Is the CCSD density matrix that of any state? Chlorine peroxide (ClOOCl) with O1–O2 at 1.9 Å, (6e, 6o)

The model geometry is C2, with these bond lengths in Å: Cl1–O1, Cl2–O2 1.78; O1–O2 1.31. Angle: Cl1–O1–O2 112°. Dihedral: Cl1–O1–O2–Cl2 −83°. From there O1–O2 is set to 1.9 Å, the pieces moving rigidly. H is the Coulomb Hamiltonian of 6 electrons in the 6 natural orbitals of a ¹A CASSCF/cc-pVDZ solution, with 22 inner orbitals (11 a, 11 b) kept full. This finite model is defined by its integrals in double precision, and its lower bounds say nothing about the continuum.

Orbitals (C2 labels; main atomic weights):
1 (a): σ(Cl–O); O 2p 56%, Cl 3p 43%
2 (b): σ(Cl–O); O 2p 54%, Cl 3p 45%
3 (a): σ(O1–O2); O 2p 98%
4 (b): σ*(O1–O2); O 2p 93%
5 (a): σ*(Cl–O); Cl 3p 51%, O 2p 39%
6 (b): σ*(Cl–O); Cl 3p 50%, O 2p 43%

The determinant Φ with occupations |222000⟩ lies at −1068.3676 hartree. E is H's lowest singlet eigenvalue, in millihartree (mEh) from there, and −E will be called the correlation energy. Which positivity conditions do the CCSD moments break, and does that take the CCSD energy below E?

Energy bounds are rounded outwards (lower ones down, upper ones up), and the Hartree–Fock, MP2, CCSD and CCSD(T) energies towards E. The bounds' gaps, and the percentages that follow, come from the printed numbers.

⟨H⟩ is linear in the one- and two-electron density matrices (the moments), so its minimum under conditions that every state obeys is a lower bound, here certified in interval arithmetic. The minimizing moments are called the optimum. With annihilators a, occupations n = a†a and their total N, ⟨B†B⟩ ≥ 0 for any linear combination B of monomials aa (D), a†a† (Q) or a†a (G). For aaa (T1) or a†aa (T2), the three-electron terms cancel in ⟨B†B + BB†⟩ ≥ 0. The moments are spin-invariant, and obey the sum rules ⟨X(N − 6)⟩ = ⟨XS_z⟩ = 0 for X = 1 or a†a.

Full CI (92 ¹A functions) gives a state Ψ with the leading weights |222000⟩ 0.753, |220200⟩ 0.148, |112011⟩ 0.031, |202002⟩ 0.0085, |121101⟩ 0.0083, |022020⟩ 0.0082. Ψ proves E ≤ −220.239 and is numerically exact, so a lower bound's gap to that is its own slack. MP2, CCSD (iterated from the CISD amplitudes) and CCSD(T) are floating-point values for the same H, on the restricted Hartree–Fock solution that Φ relaxes to. Its HOMO–LUMO gap is 0.49 hartree. In mEh from Φ, it lies at −1.205, MP2 at −160.089, CCSD at −217.836 and CCSD(T) at −218.745.

The CCSD moments are symmetrized matrix elements between its left (Λ) and right states. They obey the sum rules and give its energy, but since the two states differ, squares need not be positive. Like the optima, they are uncertified. In this selection, n with no arrow counts both spins, and S is an orbital's spin.
rounded mean of | Ψ | CCSD | DQG+T1+T2 | DQG
n₁ | 1.908 | 1.910 | 1.907 | 1.900
n₂ | 1.907 | 1.908 | 1.905 | 1.898
n₃ | 1.654 | 1.654 | 1.657 | 1.657
n₄ | 0.347 | 0.346 | 0.344 | 0.344
n₅ | 0.092 | 0.091 | 0.094 | 0.101
n₆ | 0.092 | 0.090 | 0.094 | 0.100
a†₄↑a†₄↓a₃↓a₃↑ | −0.366 | −0.366 | −0.363 | −0.368
a†₆↑a†₆↓a₂↓a₂↑ | −0.101 | −0.099 | −0.102 | −0.103
a†₅↑a†₅↓a₁↓a₁↑ | −0.100 | −0.098 | −0.101 | −0.101
S₁·S₂ | −0.030 | −0.030 | −0.030 | −0.030
S₅·S₆ | −0.029 | −0.030 | −0.030 | −0.030

An eigenvalue is the least value of a condition's mean square over B with coefficients of norm 1. For the CCSD moments:
condition | eigenvalue | its operator B
D | −0.0010 | 0.66 a₄↓a₄↑ − 0.45 a₆↓a₄↑ + 0.45 a₆↑a₄↓ + 0.31 a₃↓a₃↑ − 0.20 a₅↓a₅↑ + …
Q | −0.00099 | 0.74 a†₃↑a†₃↓ + 0.33 a†₄↑a†₄↓ + 0.32 a†₁↑a†₃↓ − 0.32 a†₁↓a†₃↑ − 0.27 a†₁↑a†₁↓ + …
G | −0.0037 | 0.40 a†₃↑a₄↑ + 0.40 a†₃↓a₄↓ − 0.39 a†₂↑a₅↑ − 0.39 a†₂↓a₅↓ + 0.39 a†₁↑a₆↑ + …
T1 | −0.00026 | 0.45 a₅↑a₄↓a₁↑ − 0.45 a₆↑a₄↓a₂↑ + 0.42 a₆↑a₄↑a₂↓ − 0.42 a₅↑a₄↑a₁↓ − 0.25 a₅↑a₃↓a₂↑ + …
T2 | −0.0065 | 0.49 a†₃↓a₄↓a₄↑ − 0.49 n₄↓a₃↑ − 0.48 n₄↑a₃↑ + 0.32 n₃↓a₃↑ − 0.16 n₆↓a₃↑ + …

CCSD violates D, for example on orbitals 3 [σ(O1–O2)] and 4 [σ*(O1–O2)]. Take B₁ = a₃↓a₃↑ and B₂ = a₄↓a₄↑.
rounded mean of | Ψ | CCSD
B₁†B₁ = n₃↑n₃↓ | 0.8183 | 0.8177
B₂†B₂ = n₄↑n₄↓ | 0.1644 | 0.1635
B₁†B₂ = a†₃↑a†₃↓a₄↓a₄↑ | −0.3656 | −0.3665
In the last column the cross term's size exceeds the Cauchy–Schwarz limit √(0.8177×0.1635) = 0.3656. For B = 4B₁ + 9B₂, ⟨B†B⟩ = 16×0.8177 + 81×0.1635 − 72×0.3665 = −0.0613, against 0.0860 in Ψ.

CCSD violates Q, for example on orbitals 3 [σ(O1–O2)] and 4 [σ*(O1–O2)]. Take B₁ = a†₄↑a†₄↓ and B₂ = a†₃↑a†₃↓.
rounded mean of | Ψ | CCSD
B₁†B₁ = (1−n₄↑)(1−n₄↓) = 1 − n₄↑ − n₄↓ + n₄↑n₄↓ | 0.8175 | 0.8171
B₂†B₂ = (1−n₃↑)(1−n₃↓) = 1 − n₃↑ − n₃↓ + n₃↑n₃↓ | 0.1645 | 0.1637
B₁†B₂ = a₄↓a₄↑a†₃↑a†₃↓ = a†₃↑a†₃↓a₄↓a₄↑ | −0.3656 | −0.3665
In the last column the cross term's size exceeds the Cauchy–Schwarz limit √(0.8171×0.1637) = 0.3657. For B = 4B₁ + 9B₂, ⟨B†B⟩ = 16×0.8171 + 81×0.1637 − 72×0.3665 = −0.0547, against 0.0813 in Ψ.

CCSD violates G, for example on orbitals 2 [σ(Cl–O)], 3 [σ(O1–O2)], 4 [σ*(O1–O2)] and 5 [σ*(Cl–O)]. Take B₁ = a†₄↓a₂↓ and B₂ = a†₃↑a₅↑.
rounded mean of | Ψ | CCSD
B₁†B₁ = n₂↓(1−n₄↓) = n₂↓ − n₂↓n₄↓ | 0.79062 | 0.78343
B₂†B₂ = (1−n₃↑)n₅↑ = n₅↑ − n₃↑n₅↑ | 0.01041 | 0.00239
B₁†B₂ = a†₂↓a₄↓a†₃↑a₅↑ = a†₂↓a†₃↑a₅↑a₄↓ | −0.04018 | −0.04522
In the last column the cross term's size exceeds the Cauchy–Schwarz limit √(0.78343×0.00239) = 0.04327. For B = B₁ + 15B₂, ⟨B†B⟩ = 0.78343 + 225×0.00239 − 30×0.04522 = −0.03542, against 1.92747 in Ψ.

CCSD violates T2, for example on orbitals 1, 2 [σ(Cl–O)] and 3 [σ(O1–O2)]. Take B₁ = a†₁↓a₂↑a₁↑ and B₂ = a†₃↓a₃↑a₂↑ (braces are anticommutators).
rounded mean of | Ψ | CCSD
{B₁†, B₁} = n₁↑(1−n₁↓)n₂↑ + (1−n₁↑)n₁↓(1−n₂↑) = n₁↓ − n₁↑n₁↓ + n₁↑n₂↑ − n₁↓n₂↑ | 0.00476 | 0.00496
{B₂†, B₂} = n₂↑n₃↑(1−n₃↓) + (1−n₂↑)(1−n₃↑)n₃↓ | 0.00460 | 0.00463
{B₁†, B₂} = −[n₂↑ + (1−n₂↑)]a†₁↑a†₃↓a₃↑a₁↓ = −a†₁↑a†₃↓a₃↑a₁↓ | 0.00423 | 0.00489
In the last column the cross term's size exceeds the Cauchy–Schwarz limit √(0.00496×0.00463) = 0.00479. For B = B₁ − B₂, ⟨B†B + BB†⟩ = 0.00496 + 0.00463 − 2×0.00489 = −0.00019, against 0.00090 in Ψ.

The lower bounds L are:
conditions | L | gap over −E | seconds
DQ | −1326.609 | 502% | 0.09
DQG | −230.687 | 4.7% | 0.1
DQG+T1 | −224.738 | 2.0% | 0.2
DQG+T1+T2 | −221.183 | 0.43% | 1
Each comes with an identity ⟨H⟩ − L = a sum of squares, which holds for any moments that obey the sum rules. Split by condition, the certificates found give, in mEh:
certificate | moments | D | Q | G | T1 | T2 | rounding | ⟨H⟩ − L
DQ | Ψ | 575.868 | 530.501 | – | – | – | 0.001 | 1106.370
DQ | CCSD | 578.589 | 530.184 | – | – | – | 0.000 | 1108.773
DQG | Ψ | 0.823 | 1.224 | 8.400 | – | – | 0.001 | 10.448
DQG | CCSD | 0.297 | 0.827 | 11.727 | – | – | 0.000 | 12.851
DQG+T1 | Ψ | 0.235 | 0.095 | 3.853 | 0.316 | – | 0.000 | 4.499
DQG+T1 | CCSD | −0.071 | −0.118 | 6.637 | 0.455 | – | −0.001 | 6.902
DQG+T1+T2 | Ψ | 0.006 | 0.002 | 0.575 | 0.006 | 0.354 | 0.001 | 0.944
DQG+T1+T2 | CCSD | −0.003 | −0.001 | 2.601 | 0.021 | 0.729 | 0.000 | 3.347

CCSD is at least 2.403 mEh above E (about 1.1% of −E), although no state has its moments. CCSD(T) is at least 1.494 mEh above E (about 0.68% of −E). MP2 is at least 60.150 mEh above E (about 27% of −E).